Frustrating spins 1 and 5/2 on a 7-site fragment of the face-centred cubic lattice

Sites 1, 3, 5 have spin s = 1; sites 2, 4, 6, 7 have spin s = 5/2. H = Σ J Sᵢ·Sⱼ over 12 bonds:
J = 1 on 1–2, 1–4, 2–3, 2–5, 3–7, 5–6
J = x on 2–4, 2–6, 2–7, 4–6, 4–7, 6–7
As x rises from 0, bound the first point x* at which the ground state's total spin changes.

Bounds are rounded outwards (lower ones down, upper ones up), and the intercepts and slopes of the states' lines are rounded up. Percentages come from the printed bounds.

Write H = A + xB. For x ≤ 0, Lieb–Mattis applies to the sublattices {1,3,5} and {2,4,6,7}, of spins 3×1 = 3 and 4×5/2 = 10, so S = 7. Let E be the lowest energy with S = 7, and F that of the other 13 sectors. Certified diagonalization (0.5 s) gives, at x = 0:
S | multiplets | energy ≥ | slope ⟨B⟩ ≤
3 | 567 | −15.437 | 0.554
4 | 571 | −16.071 | 7.508
5 | 510 | −16.649 | 15.604
6 | 408 | −17.212 | 24.917
7 | 293 | −17.750 | 35.406
8 | 189 | −13.738 | 35.511
9 | 108 | −9.263 | 35.360
10 | 53 | −4.236 | 35.278
The 6 sectors left out have energy ≥ −14.763.

Split B into solvable pieces, with S(…) summing spins:
  0.5 S(2,4,6,7)² ≥ 0
Subtract the squares' s(s+1) terms, 2×8.75 = 17.5. So B ≥ −17.5. By Weyl, F ≥ −17.212 − 17.5x while E's state at x = 0 gives E ≤ −17.749 + 35.406x, so x* ≥ 0.537/52.906 ≥ 0.0101.

E and F are concave, so they lie above their chords and below their states' lines ⟨A⟩ + x⟨B⟩. The spin holds while one of E's lines is under F's chords, and has changed once one of F's lines is under E's chords. A coarse scan first finds the spin changed at x = 0.5, so start there.
x = 0.5: E ≥ −6.05 with line −3.974 − 4.149x, and F ≥ −20.043 (S = 0) with line −12.998 − 14.089x.
  −17.749 + 35.406x minus F's chord is −0.537 at 0 and 19.997 at 0.5, so x* ≥ 0.5×0.537/20.534 ≥ 0.013.
  −12.998 − 14.089x minus E's chord is 4.752 at 0 and −13.9925 at 0.5, so x* ≤ 0.5×4.752/18.7445 ≤ 0.13.
x = 0.1: E ≥ −14.252 with line −17.698 + 34.478x, and F ≥ −15.415 (S = 3) with line −15.401 − 0.127x.
  −17.749 + 35.406x minus F's chord is −0.537 at 0 and 1.2066 at 0.1, so x* ≥ 0.1×0.537/1.7436 ≥ 0.030.
  S = 6's line from x = 0, −17.211 + 24.917x, minus E's chord is 0.539 at 0 and −0.4673 at 0.1, so x* ≤ 0.1×0.539/1.0063 ≤ 0.054.
x = 0.04: E ≥ −16.3394 with line −17.743 + 35.0941x, and F ≥ −16.2217 (S = 6) with line −17.2044 + 24.5707x.
  [0, 0.04] is safe: at worst, at 0.04, −16.339 < −16.222.
  −17.743 + 35.0941x minus F's chord is −0.117536 at 0.04 and 1.18141 at 0.1, so x* ≥ 0.04 + 0.06×0.117536/1.298946 ≥ 0.0454.
  −17.2044 + 24.5707x minus E's chord is 0.117828 at 0.04 and −0.49533 at 0.1, so x* ≤ 0.04 + 0.06×0.117828/0.613158 ≤ 0.0516.
x = 0.055: E ≥ −15.814 with line −17.7366 + 34.9589x, and F ≥ −15.8542 (S = 6) with line −17.1974 + 24.4232x.
  −17.7366 + 34.9589x minus F's chord is −0.116544 at 0.04 and 0.0403395 at 0.055, so x* ≥ 0.04 + 0.015×0.116544/0.1568835 ≥ 0.05114.
  −17.1974 + 24.4232x minus E's chord is 0.118928 at 0.04 and −0.040124 at 0.055, so x* ≤ 0.04 + 0.015×0.118928/0.159052 ≤ 0.05122.

So 0.05114 ≤ x* ≤ 0.05122. The width is 0.16% of the lower end, and Weyl's bound reached 20% of that end. To first order in x, S = 6 would cross at (−17.212 + 17.75)/(35.406 − 24.917) ≈ 0.0513. Classical spins start to cant near 0.0500. Further diagonalization finds a ground state with S = 6 at x = 0.0514; S = 0 at x = 0.5 and 1; S = 1 at x = 1.5, 2, 3, 5 and 10.